Ground-space overlaps and the gap of a qubit chain with a deformed cluster state

On an infinite chain with the states |0⟩, |1⟩, Ω has amplitudes ⋯A(s₁)A(s₂)⋯, where
A(0) = [[0,0], [1,1]]
A(1) = [[1,−1/3], [0,0]]
In H = Σhᵢ, each h projects 3 adjacent sites on the kernel of their density matrix in Ω. Bound the bulk gap Δ.

All bounds are rounded outwards (lower ones down, upper ones up). Percentages come from the printed bounds.

The entries of A(s₁)A(s₂)A(s₃) give the 3-site states that occur in Ω:
(1,1): −(1/3)|100⟩ − (1/3)|101⟩ − (1/3)|110⟩ + |111⟩
(1,2): −(1/3)|100⟩ + (1/9)|101⟩ − (1/3)|110⟩ − (1/3)|111⟩
(2,1): |000⟩ + |001⟩ − (1/3)|010⟩ + |011⟩
(2,2): |000⟩ − (1/3)|001⟩ − (1/3)|010⟩ − (1/3)|011⟩
They span 4 of 8 dimensions. Products of length 2 span all 2×2 matrices and 3 sites have exactly 4 zero-energy states. So on any longer stretch those differ only by their end indices, and Ω is the infinite chain's only one.

Lower bounds. Let εₘ be the least nonzero level of m consecutive terms with open ends. Terms more than 2 apart commute, so their products are ≥ 0, and ‖h‖ ≤ 1. Squaring the block and adding its translates, as Knabe did, then gives Δ ≥ (mεₘ − 2²)/(m − 2), which no length below makes positive. A semidefinite program also finds a γ for which H² − γH splits into positive m-term pieces and positive distant products, so Δ ≥ γ.
m | largest matrix | εₘ ≥ | unknowns in the program | γ | seconds
3 | 8 | 0.4343 | 24 | 0.199999 | 0.03
4 | 16 | 0.3527 | – | not run | <0.01
5 | 32 | 0.3071 | – | not run | <0.01
6 | 64 | 0.2792 | – | not run | 0.02
7 | 128 | 0.2608 | – | not run | 0.04
8 | 256 | 0.2482 | – | not run | 0.1
9 | 512 | 0.2391 | – | not run | 0.9

The transfer map E(X) = ΣA(s)XA(s)ᵀ is [[9,−3,−3,1], [0,0,0,0], [0,0,0,0], [9,9,9,9]]/9 on X₁₁,X₁₂,X₂₁,X₂₂. From x²(3x − 2)(3x − 4) = 0 its top eigenvalue is λ = 4/3, with left eigenvector L = diag(3, 1) and right R = diag(1, 3). The next in modulus is 2/3, so the correlation length is 1.44.

Inner products of n-site ground states are entries of Eⁿ:
E²: [[10,−2,−2,2], [0,0,0,0], [0,0,0,0], [18,6,6,10]]/9
E³: [[108,−12,−12,28], [0,0,0,0], [0,0,0,0], [252,36,36,108]]/81
E⁴: [[136,−8,−8,40], [0,0,0,0], [0,0,0,0], [360,24,24,136]]/81
E⁵: [[1584,−48,−48,496], [0,0,0,0], [0,0,0,0], [4464,144,144,1584]]/729
They fix δ = ‖G_XY G_YZ − G_XYZ‖, where G projects on the zero-energy states of adjacent stretches X, Y, Z. Following Fannes, Nachtergaele and Werner, cover the chain by blocks XY of m terms, s = |X| = |Z| sites apart. Each is at least εₘ(1 − G), and those projectors add up to an operator with gap at least 1 − 2δ. Averaging over the s placements gives Δ ≥ (s/m)εₘ(1 − 2δ):
3+2+3 sites: δ ≤ 0.495, Δ ≥ (3/3)·0.4343·0.01 ≥ 0.00434
3+3+3 sites: δ ≤ 0.247, Δ ≥ (3/4)·0.3527·0.506 ≥ 0.133
4+3+4 sites: δ ≤ 0.25, Δ ≥ (4/5)·0.3071·0.5 ≥ 0.122
4+4+4 sites: δ ≤ 0.125, Δ ≥ (4/6)·0.2792·0.75 ≥ 0.139
5+4+5 sites: δ ≤ 0.125, Δ ≥ (5/7)·0.2608·0.75 ≥ 0.139
5+5+5 sites: δ ≤ 0.0625, Δ ≥ (5/8)·0.2482·0.875 ≥ 0.135
6+5+6 sites: δ ≤ 0.0625, Δ ≥ (6/9)·0.2391·0.875 ≥ 0.139
Nachtergaele's martingale method instead sorts an excitation by the leftmost site Z at which it leaves the ground space. If YZ has n sites and m terms, X is infinite and δ√n < 1, then Δ ≥ εₘ(1 − δ√n)²/m:
∞+4+1 sites: δ ≤ 0.109, δ√5 ≤ 0.244, Δ ≥ 0.4343·0.756²/3 ≥ 0.0827
∞+5+1 sites: δ ≤ 0.0542, δ√6 ≤ 0.133, Δ ≥ 0.3527·0.867²/4 ≥ 0.0662
∞+6+1 sites: δ ≤ 0.0271, δ√7 ≤ 0.072, Δ ≥ 0.3071·0.928²/5 ≥ 0.0528
∞+7+1 sites: δ ≤ 0.0136, δ√8 ≤ 0.039, Δ ≥ 0.2792·0.961²/6 ≥ 0.0429
∞+8+1 sites: δ ≤ 0.00677, δ√9 ≤ 0.021, Δ ≥ 0.2608·0.979²/7 ≥ 0.0357
∞+9+1 sites: δ ≤ 0.00339, δ√10 ≤ 0.011, Δ ≥ 0.2482·0.989²/8 ≥ 0.0303
∞+10+1 sites: δ ≤ 0.0017, δ√11 ≤ 0.006, Δ ≥ 0.2391·0.994²/9 ≥ 0.0262

One site has density matrix [[1,0], [0,1]]/2. A single mode Σₓe^(ikx)(Oₓ − ⟨O⟩)Ω is orthogonal to Ω, so Δ is at most its energy f/S, where f and S are the Fourier sums over all x of ⟨O₀†HOₓ⟩ and of the connected Cₓ = ⟨O₀†Oₓ⟩. Leaving out each O that repeats a bound:
O | ⟨O⟩ | C₀, C₁, C₂ | f | k | S | Δ ≤
|0⟩⟨0| | 1/2 | 1/4, 1/8, 1/16 | 3/20 | 0 | 3/4 | 1/5
|0⟩⟨1| | 0 | 1/2, 0, 0 | 23/20 | 0 | 1/2 | 23/10
Optimizing a plane wave of one tensor that replaces the A's on 1, 2, 3, 4, 5, 6 sites (4, 8, 16, 32, 64, 128 parameters, 0.07 s) gives Δ ≤ 1/5, 1/5, 1/5, 1/5, 1/5, 1/5 at k = 0.

So 0.199999 ≤ Δ ≤ 1/5, a width of under 0.001% of the upper bound. Overlapping blocks reach 70% of the upper bound, and the martingale method 41%.